Onsager's bound for 60 ions in an anisotropic harmonic trap

60 classical point ions move in three dimensions: 30 of kind A (charge q = 1) and 30 of kind B (charge q = 6). A pair at distance r has the energy qq′/r, and the trap gives each particle q(x² + 2y² + 9z²)/2. Enclose the lowest energy E₀.

Bounds are rounded outwards (lower ones down, upper ones up), and the balanced spring constants down. Gaps come from the printed bounds.

Onsager's idea is to smear each charge over a ball of radius a. By Newton's theorem that can only lower the repulsions, and it adds the self-energy 3q²/(5a). The result is a charged fluid, whose energy is convex in its density, so it can't lie below the fluid's equilibrium.

The fluid. A uniform ellipsoid with charge Q = 210 cancels the trap if its semi-axes have the product 3Q/12 = 105/2 and its depolarizing factors are 1/12, 1/6 and 3/4. The semi-axes X, Y, Z = 8.29995, 5.06073, 1.24989 balance spring constants of 0.99999, 1.99999, 8.99997, just below the true ones, which keeps the bound valid. Its energy is 0.9Q² R_F(X², Y², Z²) = 39690 × 0.2129698 ≈ 8452.77, with Carlson's elliptic integral.

Smearing also raises a particle's trap energy by (6/5)qa². The two costs are least at a³ = (1/4)q, when the ball has the fluid's density, and then total 0.9q²/a. The table uses the unrounded a.
kind | a | cost each | cost in all
A | 0.63 | 1.42866 | 42.86
B | 1.1447 | 28.30401 | 849.12
Subtracting 891.98 gives E₀ ≥ 7560.7.

The best of 300 numerical descents gives 7560.7 ≤ E₀ ≤ 7578.0. Smearing adds 49.55 to each of its second moments Σqx², which the table compares with the fluid's.
axis | fluid's edge | farthest particle | fluid's moment | crystal's | smeared crystal's
x | 8.30 | 7.37 | 2893 | 2836 | 2886
y | 5.06 | 4.49 | 1076 | 1018 | 1068
z | 1.25 | 0.90 | 65.61 | 20.09 | 69.64

Overlapping balls account for 8.3% of the gap (uncertified, from unrounded values): 8 AA pairs within 1.26, the closest at 1.06 (under 0.1%); 83 AB pairs within 1.77, the closest at 1.38 (2.0%) and 61 BB pairs within 2.29, the closest at 1.86 (6.3%). The rest is the smeared crystal's energy above the fluid's. Relative to the correlation energy, 874.8, by which the crystal undercuts the 8452.77 of the fluid, the gap is 2.0%. Other shapes, each at its best size, do no better:
smearing | lower bound | gap
hollow spheres | 7516.2 | 7.1%
Gaussian clouds | 7530.5 | 5.4%
balls of one radius, 1.097 | 7542.4 | 4.1%

By the virial theorem the trap holds a third of E₀, so in any ground state its energy is between 2520.2 and 2526.0.